Bounds on the magnetization curve of the spin-1/2 Heisenberg antiferromagnet on the stacked J₁–J₂ honeycomb lattice, J = (1, 1/2, 1)

Spins 1/2 sit on the infinite stacked J₁–J₂ honeycomb lattice (identical layers directly above each other). Its 3D cell has two sites (A1, A2), and A2(−1,0,0) is A2 shifted by (−1,0,0) cells. Each cell's eleven bonds form three symmetry classes:
class 1, J₁ = 1: A1–A2, A1–A2(−1,0,0), A1–A2(0,−1,0) (in a layer, making sheets)
class 2, J₂ = 1/2: A1–A1(1,0,0), A1–A1(0,1,0), A1–A1(1,−1,0), A2–A2(1,0,0), A2–A2(0,1,0), A2–A2(1,−1,0) (in a layer, making sheets)
class 3, J₃ = 1: A1–A1(0,0,1), A2–A2(0,0,1) (between layers, making chains)
H = Σ J Sᵢ·Sⱼ − h Σ Sᶻᵢ counts each bond once, with ħ = 1. Bound the ground-state energy per site e at every h ≥ 0, and the field h* at which all spins become polarized.

Decimal bounds and ranges are rounded outwards (lower ends down, upper ends up). Gaps come from the rounded bounds.

Let c₁, c₂, c₃ be the mean of ⟨S·S⟩ over each class, and m that of ⟨Sᶻ⟩. Then e = (3/2)c₁ + (3/2)c₂ + c₃ − hm. A piece with total spin T has Tᶻ ≤ T, so any rising line under its levels, plotted against T, is an operator inequality in Tᶻ. Averaged over the piece's symmetry copies, it holds for these means in any state. S₁, S₂, … are a piece's spins as listed, and a sum of spins shares its letter with its quantum number.

The bond A1–A2 has levels −3/4, 1/4 at T = 0, 1, so c₁ ≥ max[−3/4, 2m − 3/4].
The bond A1–A1(1,0,0) likewise gives c₂ ≥ max[−3/4, 2m − 3/4].
The bond A1–A1(0,0,1) likewise gives c₃ ≥ max[−3/4, 2m − 3/4].
(a) On the tetrahedron {A1, A2, A1(1,0,0), A1(0,1,0)}, T = S₁+S₂+S₃+S₄ gives S₁·S₂ + S₁·S₃ + S₁·S₄ + S₂·S₃ + S₂·S₄ + S₃·S₄ = (1/2)T(T+1) − 3/2. Its lowest level for each T is −3/2, −1/2, 3/2 at T = 0, 1, 2, and Tᶻ averages to 4m. So
  3c₁ + 3c₂ ≥ max[−3/2, 4m − 3/2, 8m − 5/2].
(b) On the 5-site piece {A1, A1(0,0,1), A1(0,0,−1), A2, A1(1,0,0)}, K = S₄+S₅, L = S₂+S₃+K and T = S₁+L give 2S₁·L + S₄·S₅ = T(T+1) − L(L+1) + (1/2)K(K+1) − 3/2. Its lowest level for each T is −11/4, −11/4, 9/4 at T = 1/2, 3/2, 5/2, and Tᶻ averages to 5m. So
  3c₁ + 2c₂ + 4c₃ ≥ max[−11/4, 25m − 41/4].

Minimizing e under these, with c₁ ≤ 1/4, c₂ ≤ 1/4, c₃ ≤ 1/4 and |m| ≤ 1/2, gives a broken line:
h | optimal c₁, c₂, c₃ | optimal m | e ≥
0 to 3/2 | 1/4, −3/4, −1/2 | 0 | −5/4
3/2 to 4 | 11/60, −11/20, −11/20 | 1/10 | −11/10 − (1/10)h
4 to 6 | 1/12, −1/4, −1/4 | 1/4 | −1/2 − (1/4)h
above 6 | 1/4, 1/4, 1/4 | 1/2 | 1 − (1/2)h
As e is concave in h, and its slope is at least −1/2, only the corners need proof, each by a positive combination of the inequalities:
  h = 0: e = (1/4)c₂ + (3/4)(c₁ + c₂) + (1/4)(3c₁ + 2c₂ + 4c₃) ≥ −3/16 − 3/8 − 11/16 = −5/4
  h = 3/2: e = (1/4)(c₂ − 2m) + (1/4)(3c₁ + 3c₂ − 4m) + (1/4)(3c₁ + 2c₂ + 4c₃) ≥ −3/16 − 3/8 − 11/16 = −5/4
  h = 4: e = (c₃ − 2m) + (1/2)(3c₁ + 3c₂ − 4m) ≥ −3/4 − 3/4 = −3/2
  h = 6: e = (c₃ − 2m) + (1/2)(3c₁ + 3c₂ − 8m) ≥ −3/4 − 5/4 = −2

Trial states give upper bounds. In the cone state the spins have azimuth 0° at A1, 180° at A2, advancing by 0°, 180° and 180° per cell along the axes, and one polar angle θ. So e ≤ −(1/2) sin²θ + cos²θ − (1/2)h cos θ, which is least at cos θ = (1/6)h, up to 1.
State 1 has all spins up: c₁ = 1/4, c₂ = 1/4, c₃ = 1/4 and m = 1/2, so e ≤ 1 − (1/2)h.

The pieces are added one at a time below. Gaps are relative to 0.500, the size of the trial energy at h = 0. The last column is what the inequalities allow once e is at most the trial energy, before that is rounded.
h | e ≥ from bonds | with (a) | with (b) | e ≤ | gap | m over its saturated value
0 | −3.000 | −1.500 | −1.250 | −0.500 (cone) | 150% | ≤ 0.50
1 | −3.000 | −1.500 | −1.250 | −0.541 (cone) | 142% | ≤ 0.59
2 | −3.000 | −1.500 | −1.300 | −0.666 (cone) | 127% | ≤ 0.67
3 | −3.000 | −1.500 | −1.400 | −0.875 (cone) | 105% | ≤ 0.75
4 | −3.000 | −1.500 | −1.500 | −1.166 (cone) | 67% | ≤ 0.84
5 | −3.000 | −1.750 | −1.750 | −1.541 (cone) | 42% | 0.16 to 0.92

Above h = 6 the lower bound equals the polarized state's energy, so h* ≤ 6. The cone is lower than that state up to h = 6. So h* = 6 exactly.